Young-diagram inequalities for an SU(3) strip with three sites, one triangle and one pendant site per cell

For each n ∈ ℤ, the sites aₙ, bₙ and cₙ have three states (colours), P swaps two sites, and

H = Σₙ [P(aₙ, bₙ) + 2 [P(aₙ, cₙ) + P(cₙ, aₙ₊₁) + P(aₙ, aₙ₊₁)]].

Bound the ground-state energy per cell, e, in exact rationals.

Bounds and percentage ranges are rounded outwards (lower ends down, upper ends up), but values after ≈ are rounded to the nearest. The gap and percentages come from the printed bounds.

Averaged over n, let x = ⟨P(aₙ, bₙ)⟩, y = ⟨P(aₙ, cₙ) + P(cₙ, aₙ₊₁)⟩/2 and z = ⟨P(aₙ, aₙ₊₁)⟩, so that e = x + 4y + 2z. A block here is two groups of sites, with one coupling inside each and one between them. The sum P(A) of all swaps in a group equals Σ(column − row) over the boxes of its Young diagram, which has at most three rows and is written by row lengths. The swaps across are P(A; B) = P(A ∪ B) − P(A) − P(B), and α⊗β → γ gives the diagrams of A, B and A ∪ B. A block's lowest level, averaged over its images under the lattice's symmetries, is a linear inequality on the means, and a linear program combines these.

Single bonds give x ≥ −1, y ≥ −1 and z ≥ −1, so e ≥ −1 − 4 − 2 = −7. Such blocks of three gain nothing in x, y and z alone.

Blocks of four sites:
- P(c₁, b₂, c₂; a₂) is least for [21]⊗[1] → [211], at −2 − 0 = −2, so x + 2y ≥ −2 (the last optimum had −3).
- P(b₁, c₁, a₂; a₁) is least for [21]⊗[1] → [211], at −2 − 0 = −2, so x + y + z ≥ −2 (was −3).
- P(c₁, c₂, a₃; a₂) is least for [21]⊗[1] → [211], at −2 − 0 = −2, so 2y + z ≥ −2 (was −3).
Then e = (1/3)(x + 2y) + (2/3)(x + y + z) + (4/3)(2y + z) ≥ −2/3 − 4/3 − 8/3 = −14/3 ≈ −4.6667. An optimal point is x = −2/3, y = −2/3, z = −2/3.

Blocks of up to five sites:
- P(c₁, b₂, c₂, a₃; a₂) is least for [22]⊗[1] → [221], at −2 − 0 = −2, tied with [31]⊗[1] → [311], so x + 2y + z ≥ −2 (was −8/3).
- P(a₁, c₁, c₂, a₃; a₂) is least for [22]⊗[1] → [221], at −2 − 0 = −2, tied with [31]⊗[1] → [311], so y + z ≥ −1 (was −4/3).
- 2P(a₁, a₂; c₁) − P(a₁, a₂) is least for [11]⊗[1] → [111], at 2(−3 + 1) − (−1) = −3, tied with [2]⊗[1] → [21], so 4y − z ≥ −3.
Then e = (x + 2y + z) + (6/5)(y + z) + (1/5)(4y − z) ≥ −2 − 6/5 − 3/5 = −19/5 = −3.8. An optimal point is x = −1/5, y = −4/5, z = −1/5.

Blocks of six sites:
- P(a₁, c₁, b₂, c₂, a₃; a₂) is least for [32]⊗[1] → [321], at 0 − 2 = −2, tied with [41]⊗[1] → [411], so x + 2y + 2z ≥ −2 (was −11/5).
Then e = (x + 2y + 2z) + (2/5)(y + z) + (2/5)(4y − z) ≥ −2 − 2/5 − 6/5 = −18/5 = −3.6. An optimal point is x = 0, y = −4/5, z = −1/5.

All two-group blocks of up to six among seven consecutive sites (ordered a₁, b₁, c₁, a₂, …), with 13 unknowns, stay at −18/5.

From above, take products of antisymmetrized blocks. A swap is −1 inside one, and between blocks its mean is the chance of equal colours. Periods of 1, 2, 3 and 4 cells were searched.
- Single sites, repeated every two cells: give colour 1 to a₁, b₂, colour 2 to b₁, c₁, c₂ and colour 3 to a₂. Then x = 0, y = 0 and z = 0, so e ≤ 0.
- Pairs, repeated every two cells: antisymmetrize c₁a₂ in colours {1, 2} and c₂a₃ in colours {1, 3}; give colour 2 to b₁ and colour 3 to b₂. Then x = 0, y = (−2×1 + 2×1/4)/4 = −3/8 and z = 1/4, so e ≤ −1.
- Up to three sites, repeated every three cells: antisymmetrize a₁c₁a₂ in a singlet and c₂a₃c₃ in a singlet; give colour 1 to b₁, b₂, b₃. Then x = 1/3, y = (−4×1 + 2×1/3)/6 = −5/9 and z = (−1 + 2×1/3)/3 = −1/9, so e ≤ −19/9 ≈ −2.1111.

Numerically, weighted clusters of 9 sites certify e ≥ −3.236 (1 s for the best cluster tried), and a matrix-product state of bond dimension 32 certifies e ≤ −2.954 (4 s). The gap between the rational bounds −18/5 and −19/9 is 1.49, about 28% of the best upper bound's depth below the infinite-temperature energy of 7/3. By the numerical bounds, the rational lower bound's own error is 24 to 44% of that gap.

The matrix-product state has x = −0.099, y = −0.606 and z = −0.215 (uncertified). Its excess over −18/5, which includes its own error, is the sum of each inequality's slack times its multiplier:

inequality | slack | multiplier | product
x + 2y + 2z ≥ −2 | 0.259 | 1 | 0.259
y + z ≥ −1 | 0.179 | 2/5 | 0.072
4y − z ≥ −3 | 0.791 | 2/5 | 0.316

These products, from the rounded means, add up to 0.647.

With coupling J on the y and z bonds, e = x + 2Jy + Jz. The inequalities above give:

J | optimal x, y, z | e ≥
0 to 1 | −1, −1/2, 0 | −1 − J
1 to 5/3 | −1/2, −3/4, 0 | −1/2 − (3/2)J
5/3 to 4 | 0, −4/5, −1/5 | −(9/5)J